Stability against breakup of a biexciton with hole masses 10 and 1.5 and electron masses 5 and 1 in a plane

Four point charges move in a continuous plane, with H = Σ pᵢ²/2mᵢ + Σᵢ<ⱼ qᵢqⱼ/rᵢⱼ and ħ = 1. Particles 1 to 4 have charges +1, −1, +1, −1 and masses 10, 5, 1.5, 1. E is the bottom of the spectrum, at zero total momentum. Labels such as 12 name groups of particles. Is there a bound state, and by how much?

All bounds are rounded outwards (lower ones down, upper ones up), with T and the required −V rounded up. Percentages come from the printed numbers and, except the first trial function's, are rounded down.

By the HVZ theorem the continuum starts at the lowest breakup into two fragments. A trial energy proves binding only against lower bounds on those. A fragment with no attraction counts as 0, and a pair with attraction −g/r and ν = 1/mᵢ + 1/mⱼ has −2g²/ν. Triples are bounded below by a verified local energy (Barta) or by their pairs. Upper bounds come from Gaussians or from their own breakups. Rounded outwards:
12: g = 1, ν = 0.3, energy [−6.6667, −6.6666]
14: g = 1, ν = 1.1, energy [−1.8182, −1.8181]
23: g = 1, ν = 13/15, energy [−2.3077, −2.3076]
34: g = 1, ν = 5/3, energy −1.2
123: [−6.6814, −6.6666], not shown to be below its pair 12
124: [−6.6825, −6.6666], not shown to be below its pair 12
134: [−1.8662, −1.8562], at least 2.0% below its pair 14
234: [−2.3173, −2.3101], at least 0.10% below its pair 23

The breakups are:
fragments | their charges | energy
12 + 34 | 0, 0 | [−7.8667, −7.8666]
124 + 3 | −1, +1 | [−6.6825, −6.6666]
123 + 4 | +1, −1 | [−6.6814, −6.6666]
14 + 23 | 0, 0 | [−4.1259, −4.1257]
234 + 1 | −1, +1 | [−2.3173, −2.3101]
134 + 2 | +1, −1 | [−1.8662, −1.8562]
13 + 24 | +2, −2 | 0
The lowest is 12 + 34.

A first trial function is exp(−Σ aᵢⱼrᵢⱼ²), with a₁₂ = 17, a₁₄ = 0.0087, a₂₃ = 0.014, a₃₄ = 0.56 and the rest zero. Its kinetic energy is Σaν ≈ (17 × 0.3 + 0.0087 × 1.1 + 0.014 × 13/15 + 0.56 × 5/3) ≈ 6.06. Each ⟨1/r⟩ is √(2π/Ω), where Ω is the pair's resistance in a network of conductances aᵢⱼ: Ω₁₂ = 0.05881, Ω₁₃ = 44.34, Ω₁₄ = 44.75, Ω₂₃ = 44.32, Ω₂₄ = 44.73, Ω₃₄ = 1.769. The potential energy is −10.34 + 0.3764 − 0.3747 − 0.3765 + 0.3748 − 1.885 ≈ −12.23. The total, about −6.17, is 22% short of −7.8667.

Sums of such Gaussians, with every aᵢⱼ locally optimized as a random search adds terms, under a growing cap on their widths, give in ball arithmetic the upper bounds U. Margins are relative, and rounded down.
Gaussians | U | margin below −7.8667 | seconds
1 | −6.16 | −21.7% | 0.05
3 | −7.51 | −4.54% | 0.2
8 | −7.82 | −0.594% | 0.5
20 | −7.8623 | −0.0560% | 1.1
60 | −7.8676 | 0.0114% | 2.1
200 | −7.8698 | 0.0394% | 9.5
With one Gaussian, this search's gain over the function above is lost in the rounding.

U first passes −7.8667 with 60 Gaussians. The system is bound, by at least 0.00310. A separate splitting of H into triples gives E ≥ −8.216, so the binding energy is at most 0.350.

In the last trial state (⟨1/r⟩ is rounded so as to raise the energy, and ⟨r⟩ is uncertified):
pairs | qᵢqⱼ | ⟨1/r⟩ | ⟨r⟩ | ⟨r⟩ of the pair alone
12 | −1 | 13.296 | 0.151 | 0.150
13 | +1 | 0.47037 | 5.19 | –
14 | −1 | 0.47957 | 5.21 | 0.550
23 | −1 | 0.49564 | 5.19 | 0.433
24 | +1 | 0.46078 | 5.21 | –
34 | −1 | 2.3991 | 0.833 | 0.833
Its potential energy is thus V ≤ −15.739, and its kinetic energy is found to be T ≤ 22.142/m₁ + 22.135/m₂ + 0.74463/m₃ + 0.73231/m₄. For other masses the same state, best dilated, gives E ≤ −V²/(4T). That proves binding if it's below each breakup whose fragments don't have opposite charges, since a 1/r tail binds any that do. For example:
change | T | E ≤ | those breakups ≥ | verdict
m₁ × 0.97 | 7.9385 | −7.801 | −7.799 (12 + 34) | bound
m₁ × 1.03 | 7.8055 | −7.934 | −7.933 (12 + 34) | bound
m₂ × 0.97 | 8.0069 | −7.734 | −7.732 (12 + 34) | bound
m₂ × 1.03 | 7.7410 | −8.000 | −7.999 (12 + 34) | bound
m₃ × 0.97 | 7.8853 | −7.853 | −7.853 (12 + 34) | undecided
m₃ × 1.03 | 7.8555 | −7.883 | −7.881 (12 + 34) | bound
m₄ × 0.97 | 7.8926 | −7.846 | −7.845 (12 + 34) | bound
m₄ × 1.03 | 7.8487 | −7.890 | −7.889 (12 + 34) | bound
At the original masses it's enough that −V ≥ 15.737 > √(4 × 7.8700 × 7.8667). The repulsions add up to at most 0.9312 and can only raise thresholds, so they could all be 0.21% stronger.